Testing a trial state with one node for a sextic potential on the line

(a) A particle on the line has H = −d²/dx² + V with V = x⁶/4 (ħ²/2m = 1). E₀ < E₁ < … are its levels among even states. By symmetry all formulas are written for x > 0. The state ψ = (x² − 3/4)φ with φ = e^(−x²/2) has as many nodes as the eigenfunction of E₁, and mean energy C. Prove or refute the claim E₁ ≤ C.
(b) A particle on the line has H = −d²/dx² + V with V = x⁶/4 (ħ²/2m = 1). E₀ < E₁ < … are its levels among odd states. Writing ψ = xf(|x|) makes f a radial function in 3 dimensions, with ∇²f = f″ + 2f′/x and weight x². Below, x stands for |x|. The state f = (x − 5/4)φ with φ = e^(−2x) has as many nodes as the eigenfunction of E₁, and mean energy C. Prove or refute the claim E₁ ≤ C.

Bounds are rounded outwards (lower ones down, upper ones up), and C is rounded towards E₁. Gaps and percentages come from the rounded numbers as printed.

(a) The variational principle covers the trial state only if it is orthogonal to the exact lowest state. Here ψ′/φ = 11x/4 − x³. Averaging over the normalized φ², ⟨xⁿ⁺²⟩/⟨xⁿ⟩ = (n + 1)/2, so ⟨x²⟩ = 1/2, ⟨x⁴⟩ = 3/4, ⟨x⁶⟩ = 15/8, ⟨x⁸⟩ = 105/16 and ⟨x¹⁰⟩ = 945/32. Then
  norm = ⟨x⁴ − 3x²/2 + 9/16⟩ = 3/4 − 3/4 + 9/16 = 9/16
  kinetic = ⟨x⁶ − 11x⁴/2 + 121x²/16⟩ = 15/8 − 33/8 + 121/32 = 49/32
  potential = ⟨x¹⁰/4 − 3x⁸/8 + 9x⁶/64⟩ = 945/128 − 315/128 + 135/512 = 2655/512
so C = (49/32 + 2655/512)/(9/16) = 3439/288 > 11.94.

The harmonic potential V₀ = 9x²/4 has levels eₙ = (3/2)(4n + 1). Since
  V − V₀ + 8/3 = x⁶/4 − 9x²/4 + 8/3 = (1/4)x²(x² − 2)² + (x² − 13/8)² + 5/192 ≥ 0
min–max gives E₁ ≥ 15/2 − 8/3 = 29/6.

A second Ritz value is always an upper bound. Take φ = e^(−x²) and the orthogonal χ = (x² − 1/4)φ. Matrix elements are taken as (g, Hh) = ∫(g′h′ + Vgh). Averaging over the normalized φ², ⟨xⁿ⁺²⟩/⟨xⁿ⟩ = (n + 1)/4, so ⟨x²⟩ = 1/4, ⟨x⁴⟩ = 3/16, ⟨x⁶⟩ = 15/64, ⟨x⁸⟩ = 105/256 and ⟨x¹⁰⟩ = 945/1024. Then
  (φ, Hφ) = ⟨x⁶/4 + 4x²⟩ = 15/256 + 1 = 271/256
  (φ, Hχ) = ⟨x⁸/4 − x⁶/16 + 4x⁴ − 5x²⟩ = 105/1024 − 15/1024 + 3/4 − 5/4 = −211/512
  (χ, Hχ) = ⟨x¹⁰/4 − x⁸/8 + 257x⁶/64 − 10x⁴ + 25x²/4⟩ = 945/4096 − 105/2048 + 3855/4096 − 15/8 + 25/16 = 1655/2048
  ‖χ‖² = ⟨x⁴ − x²/2 + 1/16⟩ = 3/16 − 1/8 + 1/16 = 1/8
The Ritz values solve (E − 271/256)(E − 1655/256) = 44521/32768, so E₀ ≤ 963/256 − √((173/64)² + 44521/32768) < 0.82 and E₁ ≤ 963/256 + √((173/64)² + 44521/32768) < 6.71. That is less than C, so the claim is true here.

So 4.83 ≤ E₁ ≤ 6.71, a gap of 34% of the spacing E₁ − E₀ (5.61). Numerically (uncertified) E₁ ≈ 6.416. On the same scale the lower bound misses it by 28%, and the upper by 5.2%.

(b) Here f′/φ = 7/2 − 2x. Averaging over the normalized φ², ⟨xⁿ⁺¹⟩/⟨xⁿ⟩ = (n + 3)/4, so ⟨x⟩ = 3/4, ⟨x²⟩ = 3/4, ⟨x⁶⟩ = 315/64, ⟨x⁷⟩ = 2835/256 and ⟨x⁸⟩ = 14175/512. Then
  norm = ⟨x² − 5x/2 + 25/16⟩ = 3/4 − 15/8 + 25/16 = 7/16
  kinetic = ⟨4x² − 14x + 49/4⟩ = 3 − 21/2 + 49/4 = 19/4
  potential = ⟨x⁸/4 − 5x⁷/8 + 25x⁶/64⟩ = 14175/2048 − 14175/2048 + 7875/4096 = 7875/4096
so C = (19/4 + 7875/4096)/(7/16) = 27331/1792 > 15.25.

Let ξ = P exp(−∫W dx) have one node in x > 0. States that vanish at ξ's node form a subspace of codimension one, on which Barta's argument works on each side, so E₁ ≥ inf U with U = Hξ/ξ = V + div W − W² + (2WP′ − ∇²P)/P and div W = W′ + 2W/x. W is chosen to cancel the pole, and primes mean d/dx. Take P = x² − 14/15 and W = 3x³/10 + 929x/700. Then
  2WP′ − ∇²P = 6x⁴/5 + 929x²/175 − 6 = (6x²/5 + 45/7)(x² − 14/15)
  V + div W − W² = 4x⁶/25 − 2787x⁴/3500 − 128041x²/490000 + 2787/700
  U = 4x⁶/25 − 2787x⁴/3500 + 459959x²/490000 + 1041/100
  U − 411/40 = (4/25)x²(x² − 51/20)² + (69/3500)(x² − 13/5)² + 79x²/98000 + 303/175000 ≥ 0
so E₁ ≥ 411/40 > 10.27.

Take φ = e^(−x²) and the orthogonal χ = (x² − 3/4)φ. Averaging over the normalized φ², ⟨xⁿ⁺²⟩/⟨xⁿ⟩ = (n + 3)/4, so ⟨x²⟩ = 3/4, ⟨x⁴⟩ = 15/16, ⟨x⁶⟩ = 105/64, ⟨x⁸⟩ = 945/256 and ⟨x¹⁰⟩ = 10395/1024. Then
  (φ, Hφ) = ⟨x⁶/4 + 4x²⟩ = 105/256 + 3 = 873/256
  (φ, Hχ) = ⟨x⁸/4 − 3x⁶/16 + 4x⁴ − 7x²⟩ = 945/1024 − 315/1024 + 15/4 − 21/4 = −453/512
  (χ, Hχ) = ⟨x¹⁰/4 − 3x⁸/8 + 265x⁶/64 − 14x⁴ + 49x²/4⟩ = 10395/4096 − 2835/2048 + 27825/4096 − 105/8 + 147/16 = 8211/2048
  ‖χ‖² = ⟨x⁴ − 3x²/2 + 9/16⟩ = 15/16 − 9/8 + 9/16 = 3/8
The Ritz values solve (E − 873/256)(E − 2737/256) = 68403/32768, so E₀ ≤ 1805/256 − √((233/64)² + 68403/32768) < 3.14 and E₁ ≤ 1805/256 + √((233/64)² + 68403/32768) < 10.97. That is less than C, so the claim is true here.

So 10.27 ≤ E₁ ≤ 10.97, a gap of 9.3% of the spacing E₁ − E₀ (7.49). Numerically (uncertified) E₁ ≈ 10.561. On the same scale the lower bound misses it by 3.9%, and the upper by 5.5%.